Raising a lower bound with batches of operators: 6 electrons in 5 orbitals of the anion F[C-]=NCl

The anion CClFN⁻ (SMILES F[C-]=NCl). Bond lengths in Å: C–N 1.30; N–Cl 1.76. We keep 6 electrons in 5 localized RHF/6-31G orbitals, and freeze the other 34. Filled in the mean field: 1 = σ(N–Cl), 2 = p(Cl), 3 = π(C–N). Empty: 4 = π*(C–N), 5 = σ*(N–Cl).

Let a_p and b_p remove an up and a down electron from orbital p, and E_pq = a_p†a_q + b_p†b_q. Then H = Σ h_pq E_pq + ½ Σ (pq|rs) (E_pq E_rs − δ_qr E_ps) is defined by these rounded integrals, with h_pq = h_qp and (pq|rs) = (qp|rs) = (rs|pq). Any others are set to zero. That can drop small repulsion integrals, apart from their mean field, which we add to h. With that and the rounding, this H is only a model of the active space. Energies are in millihartree.
h11 = −2736, h22 = −2114, h33 = −2090, h44 = −1454, h55 = −2099, h15 = −95, h23 = −86, h24 = −16, h34 = 313
(11|11) = 580, (11|22) = 422, (11|33) = 406, (11|44) = 331, (11|55) = 538, (22|22) = 525, (22|33) = 250, (22|44) = 218, (22|55) = 372, (33|33) = 540, (33|44) = 468, (33|55) = 465, (44|44) = 534, (44|55) = 371, (55|55) = 582
(12|12) = 27, (13|13) = 16, (14|14) = 7, (15|15) = 151, (23|23) = 2, (24|24) = 3, (25|25) = 16, (34|34) = 131, (35|35) = 19, (45|45) = 10
(11|15) = 16, (11|23) = 12, (11|24) = 5, (11|34) = −86, (22|15) = −93, (22|23) = 3, (22|24) = 21, (22|34) = −31, (33|15) = 131, (33|23) = 3, (33|24) = −12, (33|34) = −87, (44|15) = 92, (44|23) = −5, (44|24) = −20, (44|34) = 35, (55|15) = 95, (55|23) = 7, (55|24) = 2, (55|34) = −119
(12|13) = 9, (12|14) = −3, (12|25) = −19, (12|35) = 3, (12|45) = −4, (13|14) = −9, (13|25) = −3, (13|35) = 15, (13|45) = −11, (14|35) = −10, (14|45) = 8, (15|24) = −11, (15|34) = −54, (23|34) = −7, (24|34) = −7, (35|45) = −13

E₀ is the lowest energy of this finite-basis H for N↑ = 3 up and N↓ = 3 down electrons. Write u_p = a_p†a_p and d_p = b_p†b_p for the occupations. ⟨H⟩ is linear in the moments, the expectation values of normal-ordered products, which make up the reduced density matrices (RDMs). As H is real, we can take the state to be real, so that a product and its adjoint have the same moment. We also average every state over exchanging up and down, so that ⟨d1⟩ = ⟨u1⟩ and so on. Minimizing ⟨H⟩ over all values of the moments that meet a chosen set of necessary conditions is a semidefinite program, and gives a lower bound (the variational 2-RDM method, or bootstrap).

The N-representability conditions that we impose are:
- Sum rules: ⟨(N↑ − 3)X⟩ = ⟨(N↓ − 3)X⟩ = 0, where X is 1, a_p†a_q or b_p†b_q.
- Box bounds: a product of occupations has a moment between 0 and 1, and any other moment is within ±0.5.
- ⟨A†A⟩ ≥ 0 for each single operator A that is a product of one or two creators or annihilators.
- The square O†O has ⟨O†O⟩ ≥ 0 for every real combination O of the operators in a chosen basis, so that their moment matrix ⟨A†B⟩ is positive semidefinite. It has a block for each way of changing N↑ and N↓, up to exchanging them: a†a (with b†b and 1), a†b, aa, ba, a†a†, a†b†, a and a†. Complete blocks give the P (pair), Q (hole pair) and G (particle–hole) conditions.

This H is small enough to diagonalize, so we do that first. To make a trial state, we take the main kets of the exact lowest state, and optimize and round their amplitudes. This trial state, which we don't normalize, gives an upper bound. In its kets, pq creates the singlet pair a_p†b_q† + a_q†b_p†, and pp creates a_p†b_p†.
ψ = 100|11 22 33⟩ − 16|11 22 44⟩ − 11|22 33 55⟩ + 4|11 22 34⟩ − 2|11 22 55⟩ − 2|11 23 44⟩ − 2|13 22 45⟩ + 2|15 22 33⟩ + 2|15 22 34⟩ + 2|22 44 55⟩ − |15 22 44⟩ + |15 24 33⟩
Its energy is U ≈ −8057.664, and its correlation energy, counted from its first ket, is 45. The orbitals hold 1.97, 2.00, 1.94, 0.06 and 0.03 electrons. By the gap we mean U minus the lower bound, and by a gain or loss a rise or fall of the lower bound. We also solve with complete blocks beforehand, and use that bound and E₀ to judge our progress and decide when to stop.

We start from the 109 operators that come nearest to annihilating ψ, and add 4 by a quick search that, after each solve, takes the candidate with the highest estimated gain per operator. That gives this basis:
Block a†a: all but the constant, u1, u2, u3, a4†a1, a4†a2, a4†a3, a5†a2, a5†a3, d1, d2, d3, b4†b1, b4†b2, b4†b3, b5†b1, b5†b2 and b5†b3
Block a†b: all but a4†b1, a4†b2, a4†b3, a5†b2 and a5†b3
Block aa: all but a2a1, a3a1 and a3a2
Block ba: all but b1a1, b2a1, b3a1, b1a2, b2a2, b3a2, b1a3, b2a3 and b3a3
Block a†a†: all but a4†a5†
Block a†b†: all but a4†b5† and a5†b4†
Block a: a4, a5
Block a†: a1†, a2†, a3†
The bound is then −8121.2.

For a large molecule, one solve for each operator is too slow, so here we add batches of up to 5. A candidate is an operator or small group that would give its block a negative eigenvalue at the minimizer, and its square is that of the lowest eigenvector. In each round we shortlist up to 80 candidates, by cheap estimates that use ψ. Choices are made before rounding, and ties or very near ties are broken arbitrarily. Gains, losses and computed bounds follow from the rounded gaps, so a very small gain or loss shows as zero. Moments, matrix entries, weights and other diagnostics are each rounded from unrounded values, so they can disagree in the last digits, or show as zero when small. Numbers are computed in floating point unless they are called proved. Proved bounds are rounded outwards, and the windows between them come from the printed numbers, as do percentages. By the minimizer we mean the optimal moments, taken near their analytic centre if they aren't unique.

If a square averages to −v at the minimizer, forcing it up to zero should raise the bound by about kv²/2, where k is its stiffness. A new operator often gains more than that, since it allows other squares too. One extra solve gives the stiffness of every square: 1/k = gᵀ(∇²Φ)⁻¹g, where g is the gradient of that average with respect to the independent moments, and Φ = −μ Σ log det is the interior-point solver's barrier, summed over the blocks and scalar inequalities, at the central path's point with μ = gap/200.

Candidates can overlap, if they push the minimizer the same way. With C_ij = g_iᵀ(∇²Φ)⁻¹g_j, the overlap of two is C_ij/√(C_ii C_jj), and a batch's joint estimate is the maximum of w·v − wᵀCw/2 over weights w ≥ 0. We fill batches in several ways: by violation per operator, by estimate per operator, by whatever adds most to the joint estimate per operator, and by estimate within each of the two most promising blocks, if that gives a full batch that is new. We then solve again for each batch and keep the best. The gains of single candidates and pairs are shown only for comparison, and the pairs are mostly those with the lowest and highest overlaps.

The dual solution is a certificate: it writes ⟨H⟩ as the bound plus nonnegative terms, such as weighted squares. A term's slack is its value in ψ, so the slacks add up to the gap and show where the bound, or ψ, falls short. In a tight certificate, an operator's square can therefore have a large weight only if the operator nearly annihilates ψ. A certificate's split into squares isn't unique, so squares that we quote in different places can come from different splits.

Round 1. The gap is 63.5.
Slack in each block or other part of the certificate, leaving out any that rounds to zero: a†a 35, a†b 7, ba 2, a†a† 1, a†b† 19.
The off-diagonal moments that lower the minimizer's energy most, relative to ψ, are ⟨a1†b3†b4a5⟩ = 0.26 (0.04 in ψ; coefficient −216 in ⟨H⟩, counting every term with this moment), ⟨a3†b3†b4a4⟩ = −0.30 (−0.16 in ψ; coefficient 262 in ⟨H⟩), ⟨a3†a4⟩ = 0.005 (0.033 in ψ; coefficient 1252 in ⟨H⟩) and ⟨a1†a3†a5a4⟩ = −0.15 (−0.02 in ψ; coefficient 176 in ⟨H⟩).
The candidates in any of the batches:
add | lowest eigenvector of the enlarged matrix | eigenvalue −v | eigenvector's square in ψ | k | kv²/2 | gain
1 | 0.6 b3†b4 + 0.4 a3†a4 − 0.4 b1†b5 − 0.018 + … | −0.00025 | 0.052 | 90000 | <0.1 | 0.0
a4†a3 | 0.6 b1†b5 − 0.6 b3†b4 − 0.4 a4†a3 + 0.4 a1†a5 + … | −0.16 | 0.072 | 3000 | 38 | 37.5
a5†a3 | 0.8 b1†b4 − 0.5 a1†a4 − 0.3 a5†a3 − 0.1 b3†b5 + … | −0.088 | 0.067 | 1600 | 6.2 | 8.7
b4†b3 | 0.6 a1†a5 − 0.5 a3†a4 + 0.5 b1†b5 − 0.4 b4†b3 + … | −0.14 | 0.079 | 2400 | 24 | 30.0
b5†b1 | 0.6 a3†a4 + 0.6 b3†b4 − 0.3 a5†a1 − 0.3 b5†b1 + … | −0.066 | 0.12 | 5800 | 13 | 13.2
b5†b3 | 0.8 a1†a4 − 0.5 b1†b4 − 0.3 b5†b3 − 0.1 a3†a5 + … | −0.088 | 0.067 | 1600 | 6.2 | 8.7
a4†b1 | 0.9 a3†b5 + 0.3 a4†b1 + 0.1 a2†b5 + 0.1 a4†b5 + … | −0.049 | 0.052 | 2600 | 3.1 | 4.4
a4†b2 | 0.8 a1†b5 − 0.4 a3†b4 + 0.3 a2†b3 − 0.04 a4†b2 + … | −0.0012 | 0.0091 | 13000 | <0.1 | 0.1
a4†b3 | 0.7 a3†b4 − 0.6 a1†b5 − 0.4 a4†b3 + 0.2 a5†b1 + … | −0.13 | 0.063 | 1500 | 13 | 7.4
a5†b2 | 0.7 a4†b5 − 0.6 a2†b5 − 0.4 a2†b1 + 0.018 a5†b2 + … | −0.00015 | 0.0066 | 30000 | <0.1 | 0.0
a5†b3 | a1†b4 + 0.3 a5†b3 − 0.1 a3†b5 + 0.04 a1†b3 + … | −0.073 | 0.052 | 3000 | 8.0 | 13.7
b3a3 | 0.9 b4a4 + 0.3 b3a3 + 0.2 b5a5 + 0.2 b4a3 + … | −0.057 | 0.026 | 3300 | 5.4 | 4.4
a4†b5† | 0.7 a3†b1† + 0.6 a1†b3† − 0.3 a4†b5† − 0.06 a1†b2† + … | −0.13 | 0.083 | 1900 | 16 | 21.2
a5†b4† | 0.7 a1†b3† + 0.6 a3†b1† − 0.3 a5†b4† − 0.06 a2†b1† + … | −0.13 | 0.083 | 1900 | 16 | 21.2
Some pairs of them:
one | other | overlap | gain from both
1 | b4†b3 | −0.43 | 30.1
a5†a3 | b5†b3 | 1.00 | 10.8
b5†b3 | a4†b2 | −0.05 | 8.7
a4†b5† | a5†b4† | 1.00 | 22.5
The batches:
filled by | candidates | sum of estimates | joint estimate | gain
most violated | a4†a3; b4†b3; a4†b3; a4†b5†; a5†b4† | 107 | 39 | 53.2
highest estimates | a4†a3; b4†b3; a4†b5†; a5†b4†; a4†b3 | 107 | 39 | 53.2
best joint estimate | a4†a3; 1; a4†b3; b3a3; b5†b1 | 69.4 | 50 | 55.9
block a†a only | a4†a3; b4†b3; b5†b1; a5†a3; b5†b3 | 87.4 | 38 | 51.2
block a†b only | a4†b3; a5†b3; a4†b1; a4†b2; a5†b2 | 24.1 | 19 | 23.6
We keep the constant, a4†a3, b5†b1, a4†b3 and b3a3. To see why a1†a5 and b5†b1 go together, note that a1†a5|22 33 55⟩ = b5†b1|11 22 33⟩. These kets have amplitudes −11 and 100 in ψ, so they cancel in a1†a5 + 0.11 b5†b1. Its square averages to 0.0027 in ψ, against 0.014 for a1†a5 alone. The new certificate has b5†b1 in the square of b1†b5 + 0.95 a1†a5 − 0.88 b3†b4 + 0.14 b5†b1 + …, with weight 277, and its cross terms with b5†b1 supply 70 of the coefficient 176 of ⟨a1†a3†a5a4⟩ in ⟨H⟩.

Round 2. The gap is 7.63.
Terms with most slack, taking at most one from each block: the square of b3†b4 − 0.88 b1†b5 − 0.74 a1†a5 + 0.46 a2†a4 + … with weight 255 has 1.5; the square of a3†b5 + 0.98 a4†b5 − 0.57 a3†b1 − 0.44 a2†b1 + … with weight 63 has 0.8.
Off the diagonal, the energy is lowered most by ⟨a1†b3†b4a5⟩ = 0.063 (0.039 in ψ; coefficient −216 in ⟨H⟩), ⟨d3a1†a5⟩ = 0.013 (0.018 in ψ; coefficient 524 in ⟨H⟩) and ⟨d2a1†a5⟩ = 0.027 (0.021 in ψ; coefficient −372 in ⟨H⟩).
The candidates in any of the batches:
add | eigenvector | −v | in ψ | k | kv²/2 | gain
u1 | 0.6 b3†b4 − 0.5 u1 − 0.3 d5 + 0.4 + … | −0.0044 | 0.0024 | 93000 | 0.90 | 1.23
u2 | 0.5 b1†b5 − 0.5 b3†b4 − 0.4 u2 + 0.4 + … | −0.0041 | 0.0015 | 120000 | 1.0 | 1.50
u3 | 0.6 b1†b5 + 0.4 u3 + 0.2 u4 − 0.5 + … | −0.0049 | 0.0013 | 130000 | 1.6 | 2.18
d1 | 0.5 d1 − 0.4 b3†b4 + 0.3 u5 − 0.4 + … | −0.0041 | 0.0027 | 99000 | 0.83 | 1.18
d3 | 0.6 a1†a5 + 0.5 d3 + 0.3 b1†b5 − 0.5 + … | −0.0051 | 0.0012 | 130000 | 1.7 | 2.36
b4†b2 | 0.7 a1†a5 + 0.5 b1†b5 + 0.4 a3†a4 − 0.06 b4†b2 + … | −0.0037 | 0.0037 | 55000 | 0.38 | 0.93
b4†b3 | 0.5 a3†a4 + 0.5 b3†b4 − 0.4 a1†a5 + 0.1 b4†b3 + … | −0.0040 | 0.0021 | 61000 | 0.49 | 0.74
b1a1 | 0.9 b5a5 + 0.3 b4a4 − 0.3 b4a3 + 0.1 b1a1 + … | −0.0077 | 0.0012 | 28000 | 0.83 | 0.67
a4†b5† | 0.6 a3†b1† + 0.5 a2†b1† + 0.4 a1†b3† − 0.08 a4†b5† + … | −0.0059 | 0.0047 | 35000 | 0.61 | 0.74
a5†b4† | 0.6 a1†b3† + 0.5 a1†b2† + 0.4 a3†b1† − 0.08 a5†b4† + … | −0.0059 | 0.0047 | 35000 | 0.61 | 0.74
Some pairs of them:
one | other | overlap | gain from both
u3 | d3 | 0.98 | 2.68
d3 | a4†b5† | 0.14 | 2.51
b4†b2 | b4†b3 | −0.34 | 2.00
a4†b5† | a5†b4† | 1.00 | 0.90
The batches:
filled by | candidates | sum of estimates | joint estimate | gain
most violated | b1a1; a4†b5†; a5†b4†; d3; u3 | 5.35 | 2.6 | 3.17
highest estimates | d3; u3; u2; u1; d1 | 6.03 | 1.9 | 2.88
best joint estimate | d3; b1a1; b4†b3; b4†b2; u1 | 4.30 | 3.9 | 4.30
We keep u1, d3, b4†b2, b4†b3 and b1a1. Note that d3|11 22 33⟩ = u1|11 22 33⟩. So this ket of ψ is annihilated by d3 − u1. Its square averages to 0.040 in ψ, against 1.0 for d3 alone. The new certificate has u1 in the square of a3†a4 + 0.66 d4 + 0.56 d3 − 0.54 u1 + …, with weight 186.

Round 3. The gap is 3.33.
Off the diagonal, the energy is lowered most by ⟨d3a3†a4⟩ = 0.046 (0.039 in ψ; coefficient −348 in ⟨H⟩), ⟨a1†b3†b4a5⟩ = 0.047 (0.039 in ψ; coefficient −216 in ⟨H⟩) and ⟨a1†b1†b5a5⟩ = −0.113 (−0.108 in ψ; coefficient 302 in ⟨H⟩).
The candidates in any of the batches:
add | eigenvector | −v | in ψ | k | kv²/2 | gain
u3 | 0.4 b1†b5 + 0.3 a1†a5 + 0.3 u3 − 0.5 + … | −0.00011 | 0.00037 | 3600000 | 0.02 | 0.07
a4†a1 | 0.5 b3†b5 − 0.4 a2†a5 + 0.4 b4†b5 − 0.04 a4†a1 + … | −0.0010 | 0.0019 | 55000 | 0.03 | 0.10
a4†a2 | 0.5 b3†b4 + 0.5 a1†a5 + 0.5 b1†b5 − 0.025 a4†a2 + … | −0.00029 | 0.00049 | 1000000 | 0.04 | 0.12
a5†a3 | 0.6 b1†b4 − 0.4 b1†b3 − 0.4 b3†b5 − 0.05 a5†a3 + … | −0.0016 | 0.0024 | 66000 | 0.08 | 0.17
b4†b1 | 0.5 a3†a5 − 0.4 b2†b5 + 0.4 a4†a5 − 0.04 b4†b1 + … | −0.0010 | 0.0019 | 55000 | 0.03 | 0.10
b5†b3 | 0.6 a1†a4 − 0.4 a1†a3 − 0.4 a3†a5 − 0.05 b5†b3 + … | −0.0016 | 0.0024 | 66000 | 0.08 | 0.17
a5†b3 | 0.9 a1†b4 + 0.3 a2†b5 − 0.1 a1†b3 + 0.05 a5†b3 + … | −0.0012 | 0.00080 | 32000 | 0.02 | 0.04
b3a1, b1a3 | 0.7 b5a4 + 0.7 b4a5 − 0.2 b5a3 − 0.2 b3a5 + … | −0.0024 | 0.0014 | 9200 | 0.03 | 0.04
b2a2 | 0.9 b5a5 + 0.2 b4a4 − 0.2 b4a3 + 0.02 b2a2 + … | −0.00040 | 0.0013 | 370000 | 0.03 | 0.04
b3a2 | 0.8 b4a4 + 0.6 b5a5 + 0.1 b3a3 − 0.03 b3a2 + … | −0.00065 | 0.00066 | 400000 | 0.08 | 0.11
b2a3 | 0.8 b4a4 + 0.6 b5a5 + 0.1 b3a3 − 0.03 b2a3 + … | −0.00065 | 0.00066 | 400000 | 0.08 | 0.11
a4†a5† | 0.9 a1†a2† + 0.3 a2†a5† + 0.1 a1†a3† + 0.018 a4†a5† + … | −0.00024 | 0.000017 | 1100000 | 0.03 | 0.10
a4†b5†, a5†b4† | 0.7 a1†b3† + 0.7 a3†b1† + 0.1 a1†b4† + 0.1 a4†b1† + … | −0.0035 | 0.0010 | 16000 | 0.10 | 0.17
Some pairs of them:
one | other | overlap | gain from both
u3 | a4†a5† | −0.19 | 0.18
a4†a1 | b4†b1 | 1.00 | 0.10
a5†a3 | a5†b3 | 0.53 | 0.17
b3a2 | b2a3 | 1.00 | 0.20
The batches:
filled by | candidates | sum of estimates | joint estimate | gain
most violated | a4†b5†, a5†b4†; a5†a3; b5†b3; a5†b3 | 0.28 | 0.12 | 0.30
highest estimates | a5†a3; b5†b3; b3a2; b2a3; a4†a2 | 0.36 | 0.20 | 0.50
best joint estimate | a5†a3; b3a2; a4†a2; u3; a4†a5† | 0.25 | 0.28 | 0.48
block a†a only | a5†a3; b5†b3; a4†a2; a4†a1; b4†b1 | 0.26 | 0.13 | 0.39
block ba only | b3a2; b2a3; b2a2; b3a1, b1a3 | 0.22 | 0.12 | 0.30
We keep a4†a2, a5†a3, b5†b3, b3a2 and b2a3.

With 15 operators added, the bound is −8060.497 and the gap is 2.833. We stop here, because little is left to gain in this way.

Gains from completing one block: a†a → 0.153; a†b → 0.065; aa → 0.000; ba → 0.042; a†a† → 0.076; a†b† → 0.051.
Completing every block, which gives all of P, Q and G, would leave a gap of 2.544. Adding the T1 and T2 conditions as well, ⟨O†O + OO†⟩ ≥ 0 for every cubic O, would leave 0.793.

The sum-of-squares certificate for the conditions that we chose, rounded to rational numbers and verified in exact arithmetic, proves E₀ ≥ −8060.497. These are some of its main squares:
weight | operator | slack
379 | b1†b5 + 0.86 a1†a5 + 0.46 d3 − 0.44 + … | 0.38
312 | b3†b4 − 0.46 u5 + 0.44 a3†a4 − 0.36 u1 + … | 0.44
293 | a1†b5 − 0.17 a5†b5 + 0.15 a2†b3 − 0.13 a3†b4 + … | 0.07
195 | b4a4 + 0.18 b4a3 + 0.18 b3a4 + 0.18 b5a5 + … | 0.03
128 | a1†b1† + 0.3 a3†b3† + 0.2 a4†b2† + 0.19 a2†b4† + … | 0.05
87 | a3†b3† − 0.41 a4†b3† + 0.37 a5†b1† − 0.35 a3†b4† + … | 0.04
Note that d3|11 22 33⟩ = |11 22 33⟩. So this ket of ψ is annihilated by d3 − 1. Its square averages to 0.030 in ψ, against 1.0 for d3 alone.
Since b3†b4 puts an electron into the nearly full π(C–N), it nearly annihilates ψ, and its square averages to only 0.029 there.
Since a1†b5 puts an electron into the nearly full σ(N–Cl), it nearly annihilates ψ, and its square averages to only 0.012 there.

With the trial state, we have proved −8060.497 ≤ E₀ ≤ −8057.663, a window of 2.834, or 6.3% of ψ's correlation energy. Our earlier diagonalization gave E₀ ≈ −8058.428, so the lower bound is off by 2.069 and the upper by 0.765.